28 strictly correlated electrons in a three-dimensional harmonic dot

In continuous three-dimensional space, 28 electrons have the angle-averaged density ρ of oscillator orbitals of unit length. By radial nodes and angular momentum, the occupations are 2 in (0, 0), 6 in (0, 1), 10 in (0, 2), 2 in (1, 0) and 8 in (0, 3). Pairs at distance d repel with w = 1/d. V is the least mean repulsion of any plan, a joint distribution of the 28 positions with density ρ.

Bounds on V are rounded outwards (lower ones down, upper ones up), and percentages come from the printed numbers unless stated otherwise. Each ⟨1/r⟩_k is rounded up.

A simple plan puts electron k in the k-th concentric shell of unit charge, in a random direction. By Newton's theorem it sees the inner ones as central charges, so V ≤ Σ(k − 1)⟨1/r⟩_k ≤ 1·1.27 + 2·1.05 + 3·0.928 + 4·0.851 + 5·0.794 + 6·0.750 + 7·0.714 + 8·0.684 + 9·0.658 + 10·0.635 + 11·0.614 + 12·0.594 + 13·0.577 + 14·0.560 + 15·0.544 + 16·0.529 + 17·0.515 + 18·0.501 + 19·0.487 + 20·0.473 + 21·0.459 + 22·0.444 + 23·0.429 + 24·0.413 + 25·0.394 + 26·0.371 + 27·0.331 ≤ 191.

Upper bounds. The mean number N(r) within r is 1, 2, … at r = 0.688, 0.886, 1.02, 1.13, 1.22, 1.30, 1.37, 1.43, 1.49, 1.55, 1.60, 1.66, 1.71, 1.76, 1.81, 1.87, 1.92, 1.97, 2.03, 2.09, 2.15, 2.22, 2.29, 2.38, 2.48, 2.61, 2.81. Cut ρ into 2800 thin shells of equal weight, deal them into 100 equally likely configurations, optimize each one's angles and rotate it at random. Placing electrons at N(r) = t, 1 + t, 2 + t, … for 0 < t < 1 gives V ≤ 171.211, the zigzag t, 2 − t, 2 + t, 4 − t, 4 + t, … gives 171.163, and annealing the deal gives 171.115 (25 s).

Lower bounds. Suppose w ≥ g = u(r) + u(r′) + Σ_{l≤L} K_l(r, r′) P_l(cos θ) at all radii and mutual angles θ, where each kernel K_l is positive semidefinite. Summed over all pairs and self-pairs, its term is a sum of squared multipole moments, which average at least those of ρ (zero for l > 0). So V ≥ 27∫ρu + ½∬ρρK₀ − ½Σ∫ρK_l(r, r). A semidefinite program finds g in 22 radial splines, and interval arithmetic checks it everywhere, lowering it slightly where needed. Gaps to the best plan are relative to its repulsion:
L | unknowns | V ≥ | gap | time | g at r = r′ = 1.8
0 | 253 | 114.197 | 33% | 5 s | 0.278
1 | 506 | 153.274 | 10% | 11 s | 0.393 + 0.188 cos θ
2 | 759 | 162.979 | 4.8% | 13 s | 0.430 + 0.242 cos θ + 0.090 P₂
3 | 1012 | 168.211 | 1.7% | 15 s | 0.456 + 0.291 cos θ + 0.150 P₂ + 0.063 P₃
4 | 1265 | 170.005 | 0.65% | 13 s | 0.471 + 0.322 cos θ + 0.194 P₂ + 0.100 P₃ + 0.035 P₄
6 | 1771 | 170.983 | 0.077% | 23 s | 0.486 + 0.354 cos θ + 0.238 P₂ + 0.145 P₃ + 0.077 P₄ + 0.033 P₅ + 0.009 P₆
8 | 2277 | 170.990 | 0.073% | 32 s | 0.487 + 0.357 cos θ + 0.243 P₂ + 0.151 P₃ + 0.083 P₄ + 0.038 P₅ + 0.013 P₆ + 0.002 P₇
Terms of g under 0.0005 in size are left out.

So 170.990 ≤ V ≤ 171.115. What follows is uncertified. In the best plan, multipole fluctuations account for 2% of the unrounded gap (l = 1), 3% (l = 2), 4% (l = 3), 4% (l = 4), 5% (l = 5), 3% (l = 6) and 5% (l = 7). The rest is any other l, w − g on the plan's pairs, and discretization.

The bound's derivative approximates the Kantorovich potential v = δV/δρ; a trap −v would balance the repulsion. The last three columns are averages over the best plan, for an electron at r and for the count within r:
r | N(r) | ρ | v − v(3.2) | r² × outward force | distance to nearest neighbour | count's variance
0.39 | 0.21 | 0.79 | 8.51 | 0.17 | 1.2 | 0.2
0.57 | 0.60 | 0.71 | 8.26 | 0.54 | 1.2 | 0.3
1.1 | 3.69 | 0.64 | 7.01 | 3.68 | 1.2 | 0.6
1.3 | 6.02 | 0.64 | 6.36 | 5.84 | 1.2 | 0.4
1.5 | 9.12 | 0.61 | 5.64 | 8.49 | 1.2 | 2.8
1.7 | 12.81 | 0.53 | 4.88 | 11.24 | 1.3 | 0.4
1.8 | 14.74 | 0.48 | 4.49 | 12.68 | 1.3 | 0.8
2 | 18.51 | 0.36 | 3.71 | 15.36 | 1.3 | 1.5
2.2 | 21.76 | 0.24 | 2.96 | 17.58 | 1.4 | 1.2
2.4 | 24.26 | 0.14 | 2.26 | 19.33 | 1.5 | 2.0
2.9 | 27.30 | 0.026 | 0.750 | 22.58 | 1.7 | 0.4
3.2 | 27.81 | 0.0069 | 0 | 23.64 | 1.9 | 0.2

How closely the rounded series for g follow w at r = r′ = 1.8 (rounded and not yet lowered, they can slightly exceed it):
θ | w | L = 1 | L = 2 | L = 4 | L = 8
15° | 2.128 | 0.575 | 0.745 | 1.061 | 1.255
30° | 1.073 | 0.556 | 0.696 | 0.904 | 0.985
45° | 0.726 | 0.526 | 0.624 | 0.715 | 0.724
60° | 0.556 | 0.487 | 0.540 | 0.554 | 0.553
75° | 0.456 | 0.442 | 0.457 | 0.447 | 0.455
90° | 0.393 | 0.393 | 0.385 | 0.387 | 0.393
105° | 0.350 | 0.344 | 0.331 | 0.350 | 0.350
120° | 0.321 | 0.299 | 0.298 | 0.319 | 0.321
150° | 0.288 | 0.230 | 0.277 | 0.282 | 0.287
180° | 0.278 | 0.205 | 0.278 | 0.278 | 0.278

Each program's dual is a relaxed pair distribution. In any plan 28 + 2⟨Σ_{i<j} P_l(cos θ)⟩ is a mean square, but these distributions need to keep it nonnegative only for l ≤ L:
l | L = 1 | L = 2 | L = 4 | L = 8 | plan
1 | 0.2 | 0.04 | 0.2 | 0.2 | 0.1
2 | −345 | 1.3 | 0.2 | 0.4 | 0.5
3 | 68 | −360 | 1.7 | 0.4 | 1.3
4 | 302 | 271 | 8 | 7 | 9
5 | −21 | 24 | −188 | 8 | 4
6 | −192 | 262 | 204 | 2.8 | 4